Free energy of the spin-½ transverse-field Ising antiferromagnet on the trilayer square lattice at T = 4

The infinite trilayer square lattice has sites A, B and C in each cell (x,y). The bonds are A–A(1,0), A–A(0,1), A–B, B–B(1,0), B–B(0,1), B–C, C–C(1,0), C–C(0,1) and their translates, where a bare letter means cell 0. Each site has Pauli matrices X, Y, Z, and H is the sum of XᵢXⱼ over bonds and −2 Zᵢ over sites. Bound f = −T ln tr e^(−H/T) per site.

Bounds are rounded outwards (lower ones down, upper ones up). Gaps and their scale Δ come from the printed numbers, and Δ is rounded up.

Cover the lattice with copies of a tile of N sites. The product of their Gibbs states gives Nf ≤ −T ln tr e^(−H_tile/T) + ⟨cut bonds⟩ (Gibbs–Bogoliubov). For a lower bound, put bonds related by H's symmetries in one class, and divide each coupling in the tile by the share of its class that the tiles keep. H is then the mean of that tiling's symmetric images, and as f is concave in H, Nf is at least the scaled tile's free energy.

The tile 1 = A, 2 = B, 3 = C has these levels.
even number of ↓: on ↑↑↑, ↑↓↓, ↓↑↓, ↓↓↑, [−6, 1, 0, 1; 1, 2, 1, 0; 0, 1, 2, 1; 1, 0, 1, 2] gives −6.250, 0.727, 2, 3.523
odd number of ↓: on ↑↑↓, ↑↓↑, ↓↑↑, ↓↓↓, [−2, 1, 0, 1; 1, −2, 1, 0; 0, 1, −2, 1; 1, 0, 1, 6] gives −3.523, −2, −0.727, 6.250
With them unrounded, the trace is e^(1.56) + e^(0.88) + e^(1/2) + e^(0.18) + e^(−0.18) + … ≈ 12.09567, and the cut bonds average zero, so f ≤ −3.3237. It lacks a class of bond, and so gives no lower bound.

These are the bounds from the most compact tiles found, with times that leave out that search.
N | bonds kept | f ≥ | f ≤ | time
3 | 2 of 8 | – | −3.3237 | <0.01 s
6 | 7 of 16 | −4.1255 | −3.3806 | 0.02 s
9 | 12 of 24 | −3.9689 | −3.3998 | 0.1 s

Now order the sites by y, then x, then letter. Give each a shield, a few earlier sites, and let h be its bonds to earlier sites plus its field. By strong subadditivity, f is at least the mean over sites of ⟨h⟩ − T[S(site and shield) − S(shield)]. Each term alone is at least −T ln λmax(R), where R is e^(−h/T) traced over the site.
A has the earlier neighbours A(−1,0), A(0,−1), and R has eigenvalues 2.255 (×2), 2.521 (×2). Its shield then grows by B(−1,0), B(0,−1).
B has the earlier neighbours A, B(−1,0), B(0,−1), and R has eigenvalues 2.321 (×6), 2.869 (×2). Its shield then grows by C(−1,0).
C has the earlier neighbours B, C(−1,0), C(0,−1), and R has eigenvalues 2.321 (×6), 2.869 (×2). Its shield then grows by C(1,−1).
So −(4/3) ln(2.521 × 2.869 × 2.869) gives f ≥ −4.05. The Markov entropy decomposition instead minimizes that mean over density matrices that agree wherever their images under H's symmetries overlap, with shields grown to k sites. Its gap to the best tiling's f ≤ −3.3998 is given relative to Δ = 0.928, the most that the best lower bound lets f lie below −T ln 2.
k | unknown averages | f ≥ | gap/Δ | time
2 | 84 | −3.9371 | 58% | 0.3 s
3 | 122 | −3.7693 | 40% | 0.3 s
4 | 498 | −3.7005 | 32% | 2 s

These are some uncertified averages in the density matrices that attain those bounds, with a dash where none of them holds the sites.
average | k = 2 | k = 3 | k = 4
⟨XX⟩ on A, A(1,0) | −0.504 | −0.446 | −0.387
⟨XX⟩ on A, B | −0.510 | −0.363 | −0.405
⟨XX⟩ on B, B(1,0) | −0.516 | −0.450 | −0.444
⟨Z⟩ on A | 0.345 | 0.374 | 0.391
⟨Z⟩ on B | 0.318 | 0.362 | 0.363
⟨XX⟩ on A, B(−1,0) | 0.889 | 0.345 | 0.376
⟨XX⟩ on A(−1,0), A(0,−1) | 0.885 | 0.860 | 0.406
⟨XX⟩ on A(0,−1), B(−1,0) | – | −0.406 | −0.547
⟨XX⟩ on B(−1,0), B(0,−1) | 0.898 | 0.876 | 0.760

With translations as the only lattice symmetry, k = 3 gives −3.8664. For comparison, the high-temperature series −T ln 2 − (10/3)T⁻¹ + (25/9)T⁻³ is no bound. It is set beside the bounds on f here.
T | k = 3 ≥ | tiles ≤ | series
16 | −11.360 | −11.256 | −11.298
8 | −6.072 | −5.873 | −5.956
4 | −3.770 | −3.399 | −3.563
2 | −3.112 | −2.471 | −2.706
1 | −3.053 | −2.245 | −1.249